Extinction rate of branching run-and-tumble particles

Each site of an infinite chain is empty (0) or holds a particle (moving right, R, or left, L). Strings of adjacent sites change as follows:
R → 0 and L → 0 at rate 1 each
R0 → 0R and 0L → L0 at rate 1.5 each
R → L and L → R at rate 0.5 each
R0 → RR and 0L → LL at rate 0.5 each
Bound the gap α above the empty state: the supremum of the rates at which the mean particle number decays exponentially from every finite start.

Bounds are rounded outwards (lower ones down, upper ones up). Percentages come from the printed bounds.

Let [w] count the occurrences of a pattern w, with * for any site, and let a prime denote the expected rate of change. Empty sites can be eliminated, as in [R0] = [R] − [RL] − [RR]. Then
[L]′ = −[L] + 0.5[R] − 0.5[LL] − 0.5[RL]
[R]′ = 0.5[L] − [R] − 0.5[RL] − 0.5[RR]
[LL]′ = 0.5[L] − 5[LL] + 0.5[LR] + 2[L*L] − 0.5[LLL] − 2[LRL] + 1.5[RLL]
[LR]′ = 0.5[LL] − 6[LR] + 0.5[RR] + 1.5[LLR] + 1.5[LRL] + 1.5[LRR] + 1.5[RLR]
[RL]′ = 0.5[LL] − 3[RL] + 0.5[RR] + 4[R*L] − 4[RLL] − 4[RRL]
[RR]′ = 0.5[R] + 0.5[LR] − 5[RR] + 2[R*R] − 2[RLR] + 1.5[RRL] − 0.5[RRR]

Lower bounds. These equations need not close. It is enough to find a combination F, at least a multiple of the particle number, with F′ ≤ −γF in every finite configuration; then α ≥ γ.
- F = [L] + [R] has F′ = −0.5[L] − 0.5[R] − 0.5[LL] − [RL] − 0.5[RR]. On the configurations R, L, RR, RL, LR, LL, −F′/F is 0.50, 0.50, 0.75, 1.00, 0.50, 0.75. In general −F′ − 0.5F = 0.5[RR] + [RL] + 0.5[LL] ≥ 0, so α ≥ 0.5.
- F = 30[L] + 30[R] − 5[LL] − [LR] − 12[RL] − 5[RR] = 22[R] + 25[L] + [0R] + 5[0L] + 7[R0] + 3[RR] has F′ = −17.5[L] − 17.5[R] + 3.5[LL] + [LR] + 6[RL] + 3.5[RR] − 10[L*L] + 2.5[LLL] − 1.5[LLR] + 8.5[LRL] − 1.5[LRR] − 48[R*L] − 10[R*R] + 40.5[RLL] + 8.5[RLR] + 40.5[RRL] + 2.5[RRR]. On the configurations R, L, RR, RL, LR, LL, −F′/F is 0.58, 0.58, 0.57, 0.60, 0.58, 0.57. In general −F′ − 0.57F = 0.15[RR] + 1.64[RL] + 0.37[LR] + 0.15[LL] + 0.4[0R0] + 0.4[0L0] + 10[R0R] + 48[R0L] + 7.1[RRR] + 7.1[RRL] + 1.1[RLR] + 7.1[RLL] + 10[L0L] + 1.1[LRR] + 1.1[LRL] + 1.1[LLR] + 7.1[LLL] ≥ 0, so α ≥ 0.57.

Upper bounds. Ending the process once its particles span more than 2 sites only speeds the decay. The shapes R, L, RR, RL, LR, LL then have the generator G = [[−2,0.5,0.5,0,0,0], [0.5,−2,0,0,0,0.5], [2,0,−5,0.5,0.5,0], [1,1,0.5,−3,0,0.5], [1,1,0.5,0,−7,0.5], [0,2,0,0.5,0.5,−5]]. The vector f = (29, 29, 22, 42, 13, 22) has −Gf = (32.5, 32.5, 24.5, 46, 11, 24.5) ≤ 1.13f, so α ≤ 1.13. Widths 1, 2, 3, 5, 7 with f optimized give 1.50, 1.12, 0.906, 0.737, 0.676 (the last in 2 s).

An F with F′ ≥ −γF likewise gives α ≤ γ. Linear programs over the patterns up to each length, verified in integers, give:
length | α ≥ | α ≤ | seconds
1 | 0.500 | 1.00 | 0.2
2 | 0.581 | 0.881 | 0.2
3 | 0.604 | 0.801 | 0.3
4 | 0.611 | 0.748 | 0.7
5 | 0.613 | 0.711 | 7

So 0.613 ≤ α ≤ 0.676, a width of 9.3% of the upper bound. Counts of single sites reach 74% of the upper bound.